The best order of 7 unequal ions in a linear harmonic trap

7 classical particles move on the x axis: 2 of kind A (charge q = 1, trap energy x²), 4 of kind B (charge q = 1, trap energy 2x²) and 1 of kind C (charge q = 2, trap energy 1.5x²). A pair at distance r adds qq′/r. Find the order in the ground state, and enclose its energy E₀.

Bounds, including the cost of other orders, are rounded outwards (lower ones down, upper ones up), and the closest rival's energy down and its slack up. Percentages come from the printed bounds.

Clusters first. Write each trap energy as kx²/2. The k total 23, so Lagrange's identity bounds the trap energy below by Σ_pairs kk′r²/46, and each pair can be minimized alone.
pair | number | energy | best r | minimum
AA | 1 | (2/23)r² + 1/r | 1.792 | 0.8373
AB | 8 | (4/23)r² + 1/r | 1.422 | 1.0549
AC | 2 | (3/23)r² + 2/r | 1.972 | 1.5214
BB | 6 | (8/23)r² + 1/r | 1.129 | 1.3291
BC | 4 | (6/23)r² + 2/r | 1.565 | 1.9169
So E₀ ≥ 27.96. The sum of a triple's three such pair energies has the minimum (certified as below) ABA 3.085 (×4), AAC 4.275 (×1), ABB 3.704 (×12), ABC 4.671 (×8), BBB 4.449 (×4), BBC 5.536 (×6). Each pair lies in 5 triples, and dividing the total by 5 gives E₀ ≥ 29.88. The 35 clusters of 4, divided by 10, give 31.44. The 21 clusters of 5, divided by 10, give 32.78.

In a fixed order each pair energy is convex in x′ − x, so it lies above its tangent at trial positions, a constant force qq′/r². The particles then decouple. With G the net force on one from the others, minimizing kx²/2 − Gx gives E ≥ E_trial − Σ (kx − G)²/(2k) for that whole order. Take AABBBBC at −1.89, −1.23, −0.65, −0.17, 0.31, 0.81, 1.68. For each later particle, a row gives the distance, the pair energy and the force on that particle.
A₁ | 0.66, 1.51515, 2.296 | 1.24, 0.80645, 0.65 | 1.72, 0.5814, 0.338 | 2.2, 0.45455, 0.207 | 2.7, 0.37037, 0.137 | 3.57, 0.56022, 0.157
A₂ | 0.58, 1.72414, 2.973 | 1.06, 0.9434, 0.89 | 1.54, 0.64935, 0.422 | 2.04, 0.4902, 0.24 | 2.91, 0.68729, 0.236
B₃ | 0.48, 2.08333, 4.34 | 0.96, 1.04167, 1.085 | 1.46, 0.68493, 0.469 | 2.33, 0.85837, 0.368
B₄ | 0.48, 2.08333, 4.34 | 0.98, 1.02041, 1.041 | 1.85, 1.08108, 0.584
B₅ | 0.5, 2, 4 | 1.37, 1.45985, 1.066
B₆ | 0.87, 2.29885, 2.642
particle | G | kx | slack
A₁ | −3.785 | −3.78 | 6.25×10⁻⁶
A₂ | −2.465 | −2.46 | 6.25×10⁻⁶
B₃ | −2.639 | −2.6 | 0.000190
B₄ | −0.397 | −0.68 | 0.0100
B₅ | 0.988 | 1.24 | 0.00794
B₆ | 3.245 | 3.24 | 3.13×10⁻⁶
C₇ | 5.053 | 5.04 | 2.82×10⁻⁵
The rows' pair energies sum to 4.28814 + 4.49438 + 4.6683 + 4.18482 + 3.45985 + 2.29885, and the trap adds 11.72580. The minimum for AABBBBC is therefore in [35.101, 35.121].

trial for AABBBBC | lower | upper | gap/E₀
equal spacing 0.6 from −2, matched to the equilibrium | 28.6 | 36.2 | 22%
equilibrium rounded to 0.1 | 33.2 | 35.3 | 6.0%
equilibrium rounded to 0.01 | 35.101 | 35.121 | 0.057%
equilibrium rounded to 0.001 | 35.11882 | 35.11894 | 0.00034%
Measured from the final upper bound, the cluster bounds leave 20%, 15%, 10% and 6.7%.

The closest rival, ABBBBAC, taken at −1.71, −0.99, −0.48, −0.01, 0.46, 1.02, 1.83, has the unbalanced forces −0.022, 0.028, −0.052, −0.106, 0.252, −0.131, 0.001, so it can't go below its energy less its slack, 35.516 − 0.015 = 35.501. Certifying all 54 orders (up to reflection) at their equilibria, in interval arithmetic, took 0.07 s. The table has the lowest 14 and the highest two.
rank | order | spacings | E, at least
1 | AABBBBC | 0.66, 0.58, 0.48, 0.47, 0.50, 0.87 | 35.11892
2 | ABBBBAC | 0.72, 0.51, 0.47, 0.48, 0.55, 0.81 | 35.515
3 | ABBBBCA | 0.72, 0.51, 0.47, 0.48, 0.72, 0.82 | 35.965
4 | ABABBBC | 0.71, 0.48, 0.48, 0.47, 0.50, 0.87 | 36.061
5 | ABBBABC | 0.72, 0.50, 0.47, 0.47, 0.48, 0.85 | 36.23
6 | ABBABBC | 0.71, 0.50, 0.46, 0.46, 0.49, 0.86 | 36.38
7 | BABBBAC | 0.51, 0.51, 0.47, 0.47, 0.55, 0.81 | 37.04
8 | ACBBBAB | 0.81, 0.72, 0.48, 0.47, 0.51, 0.51 | 37.49
9 | BBBBAAC | 0.54, 0.48, 0.46, 0.49, 0.52, 0.79 | 37.51
10 | ABBBCBA | 0.72, 0.50, 0.47, 0.62, 0.61, 0.71 | 37.58
11 | BAABBBC | 0.49, 0.49, 0.48, 0.46, 0.50, 0.87 | 37.66
12 | BBABBAC | 0.53, 0.46, 0.46, 0.47, 0.55, 0.81 | 37.69
13 | BABBABC | 0.50, 0.51, 0.46, 0.47, 0.48, 0.85 | 37.78
14 | AABBBCB | 0.66, 0.58, 0.48, 0.47, 0.66, 0.64 | 37.79
53 | BBAACBB | 0.52, 0.44, 0.45, 0.58, 0.57, 0.52 | 42.78
54 | BBACABB | 0.52, 0.44, 0.58, 0.58, 0.44, 0.52 | 42.86
The first equilibrium's energy is at most 35.11893. So 35.11892 ≤ E₀ ≤ 35.11893, and the ground state is AABBBBC. Any inequivalent order costs at least 0.39 more, about 1.1% of E₀.